Uncertainty principles compared for a three-term power-law potential in four dimensions

(a) A particle in four dimensions has H = −∇² + V with V = 2r⁴ − r² + 5/r² (ħ²/2m = 1). E₀ is its lowest energy with angular momentum ℓ = 1. Find which inequalities for the kinetic energy T bound E₀, and how well.
(b) As in (a), with V = 2r⁴ − r² + 7/r² and ℓ = 2.
(c) As in (a), with V = 2r⁴ − r² + 9/r² and ℓ = 3.

Bounds are rounded outwards (lower ones down, upper ones up). Gaps and percentages come from the rounded numbers as printed.

(a) Writing ψ = rYf(r), with Y a spherical harmonic, makes f a radial function in 6 dimensions, with ∇²f = f″ + 5f′/r and weight r⁵.

The radial field r^q has divergence (q + 5)r^(q − 1), so Cauchy–Schwarz gives 4T⟨r^(2q)⟩ ≥ (q + 5)²⟨r^(q − 1)⟩². The power means ⟨r^k⟩^(1/k) grow with k.

Hardy, q = −1. T ≥ 4⟨1/r²⟩, so H ≥ U = 2r⁴ − r² + 9/r², and
  r²(U − 53/6) = 2r⁶ − r⁴ − 53r²/6 + 9 = 2r²(r² − 3/2)² + 5(r² − 4/3)² + 1/9 ≥ 0
gives E₀ ≥ 53/6 > 8.83.

Coulomb, q = 0. With s = 1/⟨1/r⟩, T ≥ 25/(4s²). But ⟨r²⟩ ≥ s² points the wrong way for −r², so the minimum of 2s⁴ − s² + 45/(4s²), about 10.50, is not shown to be a bound.

Heisenberg, q = 1. With s = √⟨r²⟩, T ≥ 9/s², while ⟨r⁴⟩ ≥ s⁴, ⟨r²⟩ = s² and ⟨1/r²⟩ ≥ 1/s². So ⟨H⟩ ≥ F = 2s⁴ − s² + 14/s², and
  s²(F − 73/6) = 2s⁶ − s⁴ − 73s²/6 + 14 = 2s²(s² − 3/2)² + 5(s² − 5/3)² + 1/9 ≥ 0
gives E₀ ≥ 73/6 > 12.16.

Upper bound. The mean energy of any trial state is at least E₀. The state f = r e^(−ar²/2) has ⟨rⁿ⁺²⟩/⟨rⁿ⟩ = (n + 8)/(2a), and kinetic energy 7a/3. So ⟨H⟩ = 7a/3 + 40/a² − 4/a + 5a/3, which has a minimum near a = 2.59, and a = 5/2 gives E₀ ≤ 35/6 + 32/5 − 8/5 + 25/6 = 74/5 = 14.8.

A more flexible state does better. Take f = (1 + 5r²/3)φ with φ = r e^(−5r²/3), so that f′/φ = −50r³/9 + 5r/3 + 1/r. Averaging over the normalized φ², ⟨rⁿ⁺²⟩/⟨rⁿ⟩ = 3(n + 8)/20, so ⟨1/r²⟩ = 10/9, ⟨r²⟩ = 6/5, ⟨r⁴⟩ = 9/5, ⟨r⁶⟩ = 81/25 and ⟨r⁸⟩ = 1701/250. Then
  norm = ⟨25r⁴/9 + 10r²/3 + 1⟩ = 5 + 4 + 1 = 10
  kinetic = ⟨2500r⁶/81 − 500r⁴/27 − 25r²/3 + 10/3 + 1/r²⟩ = 100 − 100/3 − 10 + 10/3 + 10/9 = 550/9
  potential = ⟨50r⁸/9 + 35r⁶/9 − 4r⁴/3 + 116r²/9 + 50/3 + 5/r²⟩ = 189/5 + 63/5 − 12/5 + 232/15 + 50/3 + 50/9 = 3856/45
and E₀ ≤ (550/9 + 3856/45)/10 = 367/25 = 14.68.

So 12.16 ≤ E₀ ≤ 14.68, a gap of 29% of the height above the bottom of the well (8.81). Numerically (uncertified) E₀ ≈ 14.649. On the same scale the lower bounds 8.83 and 12.16 miss it by 66% and 28%, and the upper bounds 14.80 and 14.68 by 1.7% and 0.35%.

(b) Writing ψ = r²Yf(r), with Y a spherical harmonic, makes f a radial function in 8 dimensions, with ∇²f = f″ + 7f′/r and weight r⁷.

The radial field r^q has divergence (q + 7)r^(q − 1), so Cauchy–Schwarz gives 4T⟨r^(2q)⟩ ≥ (q + 7)²⟨r^(q − 1)⟩².

Hardy, q = −1. T ≥ 9⟨1/r²⟩, so H ≥ U = 2r⁴ − r² + 16/r², and
  r²(U − 40/3) = 2r⁶ − r⁴ − 40r²/3 + 16 = (r² − 5/3)²(2r² + 17/3) + 7/27 ≥ 0
gives E₀ ≥ 40/3 > 13.33.

Coulomb, q = 0. With s = 1/⟨1/r⟩, T ≥ 49/(4s²). But ⟨r²⟩ ≥ s² points the wrong way for −r², so the minimum of 2s⁴ − s² + 77/(4s²), about 15.37, is not shown to be a bound.

Heisenberg, q = 1. With s = √⟨r²⟩, T ≥ 16/s², while ⟨r⁴⟩ ≥ s⁴, ⟨r²⟩ = s² and ⟨1/r²⟩ ≥ 1/s². So ⟨H⟩ ≥ F = 2s⁴ − s² + 23/s², and
  s²(F − 139/8) = 2s⁶ − s⁴ − 139s²/8 + 23 = 2s²(s² − 2)² + 7(s² − 29/16)² + 1/256 ≥ 0
gives E₀ ≥ 139/8 > 17.37.

Upper bound. Take f = φ = r² e^(−5r²/3), so that f′/φ = 2/r − 10r/3. Averaging over the normalized φ², ⟨rⁿ⁺²⟩/⟨rⁿ⟩ = 3(n + 12)/20, so ⟨1/r²⟩ = 2/3, ⟨r²⟩ = 9/5 and ⟨r⁴⟩ = 189/50. Then
  kinetic = ⟨100r²/9 − 40/3 + 4/r²⟩ = 20 − 40/3 + 8/3 = 28/3
  potential = ⟨2r⁴ − r² + 7/r²⟩ = 189/25 − 9/5 + 14/3 = 782/75
and E₀ ≤ 28/3 + 782/75 = 494/25 = 19.76.

So 17.37 ≤ E₀ ≤ 19.76, a gap of 19% of the height above the bottom of the well (12.3). Numerically (uncertified) E₀ ≈ 19.724. On the same scale the lower bounds 13.33 and 17.37 miss it by 52% and 19%, and the upper by 0.29%.

(c) Writing ψ = r³Yf(r), with Y a spherical harmonic, makes f a radial function in 10 dimensions, with ∇²f = f″ + 9f′/r and weight r⁹.

The radial field r^q has divergence (q + 9)r^(q − 1), so Cauchy–Schwarz gives 4T⟨r^(2q)⟩ ≥ (q + 9)²⟨r^(q − 1)⟩².

Hardy, q = −1. T ≥ 16⟨1/r²⟩, so H ≥ U = 2r⁴ − r² + 25/r², and
  r²(U − 92/5) = 2r⁶ − r⁴ − 92r²/5 + 25 = 2r²(r² − 2)² + 7(r² − 66/35)² + 19/175 ≥ 0
gives E₀ ≥ 92/5 = 18.4.

Coulomb, q = 0. With s = 1/⟨1/r⟩, T ≥ 81/(4s²). But ⟨r²⟩ ≥ s² points the wrong way for −r², so the minimum of 2s⁴ − s² + 117/(4s²), about 20.62, is not shown to be a bound.

Heisenberg, q = 1. With s = √⟨r²⟩, T ≥ 25/s², while ⟨r⁴⟩ ≥ s⁴, ⟨r²⟩ = s² and ⟨1/r²⟩ ≥ 1/s². So ⟨H⟩ ≥ F = 2s⁴ − s² + 34/s², and
  s²(F − 114/5) = 2s⁶ − s⁴ − 114s²/5 + 34 = 2s²(s² − 2)² + 7(s² − 11/5)² + 3/25 ≥ 0
gives E₀ ≥ 114/5 = 22.8.

Upper bound. Take f = φ = r² e^(−5r²/3), so that f′/φ = 2/r − 10r/3. Averaging over the normalized φ², ⟨rⁿ⁺²⟩/⟨rⁿ⟩ = 3(n + 14)/20, so ⟨1/r²⟩ = 5/9, ⟨r²⟩ = 21/10 and ⟨r⁴⟩ = 126/25. Then
  kinetic = ⟨100r²/9 − 40/3 + 4/r²⟩ = 70/3 − 40/3 + 20/9 = 110/9
  potential = ⟨2r⁴ − r² + 9/r²⟩ = 252/25 − 21/10 + 5 = 649/50
and E₀ ≤ 110/9 + 649/50 = 11341/450 < 25.203.

So 22.800 ≤ E₀ ≤ 25.203, a gap of 15% of the height above the bottom of the well (16.2). Numerically (uncertified) E₀ ≈ 25.1666. On the same scale the lower bounds 18.400 and 22.800 miss it by 42% and 15%, and the upper by 0.22%.